Free energy of the spin-½ transverse-field Ising ferromagnet on the diamond lattice with two types of bond at T = 2

The infinite diamond lattice has sites A and B in each cell (x,y,z). With a bare letter meaning cell 0, the bonds of type 1 are the translates of A–B, A–B(−1,0,0) and A–B(0,−1,0); those of type 2 are the translates of A–B(0,0,−1). Each site has Pauli matrices X, Y, Z, and H is the sum of −XᵢXⱼ over bonds of type 1, −(1/2) XᵢXⱼ over bonds of type 2 and −Zᵢ over sites. Bound f = −T ln tr e^(−H/T) per site.

Bounds are rounded outwards (lower ones down, upper ones up). Gaps and their scale Δ come from the printed numbers, and Δ is rounded up.

Cover the lattice with copies of a tile of N sites. The product of their Gibbs states gives Nf ≤ −T ln tr e^(−H_tile/T) + ⟨cut bonds⟩ (Gibbs–Bogoliubov).

The tile 1 = A, 2 = B has these levels.
even number of ↓: on ↑↑, ↓↓, [−2, −1; −1, 2] gives −√5, √5
odd number of ↓: on ↑↓, ↓↑, [0, −1; −1, 0] gives −1, 1
The trace is e^(1.1180) + e^(1/2) + e^(−1/2) + e^(−1.118) ≈ 5.641, and the cut bonds average zero, so f ≤ −1.7300.

The tile 1 = A, 2 = B, 3 = A(0,1,0), 4 = B(0,1,0), repeated by (1,0,0), (0,2,0) and (0,0,1), has these levels.
even number of ↓: −4.759, −2.064, −1, −0.305, 0.305, 1, 2.064, 4.759
odd number of ↓: −4.064, −2.759, −1.695, −1, 1, 1.695, 2.759, 4.064
With them unrounded, the trace is e^(2.38) + e^(2.03) + e^(1.38) + e^(1.03) + e^(0.85) + … ≈ 35.335, so f ≤ −1.7824.

The tile 1 = B(−1,0,0), 2 = A, 3 = B, 4 = A(−1,1,0), 5 = B(−1,1,0), 6 = A(0,1,0), repeated by (3,0,0), (1,1,0) and (0,0,1), has these levels.
even number of ↓: −7.727, −4√2, −3.864 (×4), −2√2 (×4), −2.071, −1.035 (×4), 0 (×2), 1.035 (×4), 2.071, 2√2 (×4), 3.864 (×4), 4√2, 7.727
odd number of ↓: −4 − 2√3, −2 − 2√3 (×2), −4 (×2), −2√3 (×2), −2 (×4), 2 − 2√3 (×2), −4 + 2√3, 0 (×4), 4 − 2√3, −2 + 2√3 (×2), 2 (×4), 2√3 (×2), 4 (×2), 2 + 2√3 (×2), 4 + 2√3
With them unrounded, the trace is e^(3.86) + e^(3.73) + e^(2.83) + 2e^(2.73) + 2e^(2) + … ≈ 247.4, so f ≤ −1.8370.

These are the bounds from the tiles found to keep the most squared coupling, with times that leave out that search.
N | bonds kept | f ≤ | time
2 | 1 of 4 | −1.7300 | <0.01 s
4 | 3 of 8 | −1.7824 | <0.01 s
6 | 6 of 12 | −1.8370 | <0.01 s
10 | 11 of 20 | −1.8587 | 0.3 s

Now order the sites by z, then y, then x, then letter. Give each a shield, a few earlier sites, and let h be its bonds to earlier sites plus its field. By strong subadditivity, f is at least the mean over sites of ⟨h⟩ − T[S(site and shield) − S(shield)]. Each term alone is at least −T ln λmax(R), where R is e^(−h/T) traced over the site.
A has the earlier neighbours B(−1,0,0), B(0,−1,0), B(0,0,−1), and R has eigenvalues 2.321 (×4), 2.869 (×2), 4.103 (×2). Its shield then grows by B(1,−1,0).
B has the earlier neighbour A, and R = 2.521. Its shield then grows by B(1,−1,0), B(0,1,−1), B(1,0,−1).
So −ln(4.103 × 2.521) gives f ≥ −2.34. The Markov entropy decomposition instead minimizes that mean over density matrices that agree wherever their images under H's symmetries overlap, with shields grown to k sites. Its gap to the best tiling's f ≤ −1.8587 is given relative to Δ = 0.692, the most that the best lower bound lets f lie below −T ln 2.
k | unknown averages | f ≥ | gap/Δ | time
1 | 45 | −2.2204 | 52% | 0.2 s
2 | 55 | −2.1616 | 44% | 0.1 s
3 | 103 | −2.1320 | 39% | 0.2 s
4 | 452 | −2.0779 | 32% | 2 s

These are some uncertified averages in the density matrices that attain those bounds, with a dash where none of them holds the sites.
average | k = 1 | k = 2 | k = 4
⟨XX⟩ on A, B | 0.644 | 0.624 | 0.614
⟨XX⟩ on A, B(0,0,−1) | 0.643 | 0.659 | 0.541
⟨Z⟩ on A | 0.299 | 0.303 | 0.318
⟨XX⟩ on B(−1,0,0), B(0,−1,0) | 0.910 | 0.617 | 0.522
⟨XX⟩ on B(−1,0,0), B(0,0,−1) | 0.911 | 0.790 | 0.539
⟨XX⟩ on A, B(1,−1,0) | – | 0.910 | 0.610

With translations as the only lattice symmetry, k = 3 gives −2.1581. For comparison, the high-temperature series −T ln 2 − (21/16)T⁻¹ + (289/384)T⁻³ is no bound. It is set beside the bounds on f here.
T | k = 3 ≥ | tiles ≤ | series
8 | −5.724 | −5.675 | −5.708
4 | −3.148 | −3.027 | −3.089
2 | −2.132 | −1.858 | −1.948
1 | −1.909 | −1.465 | −1.253
1/2 | −1.896 | −1.382 | 3.049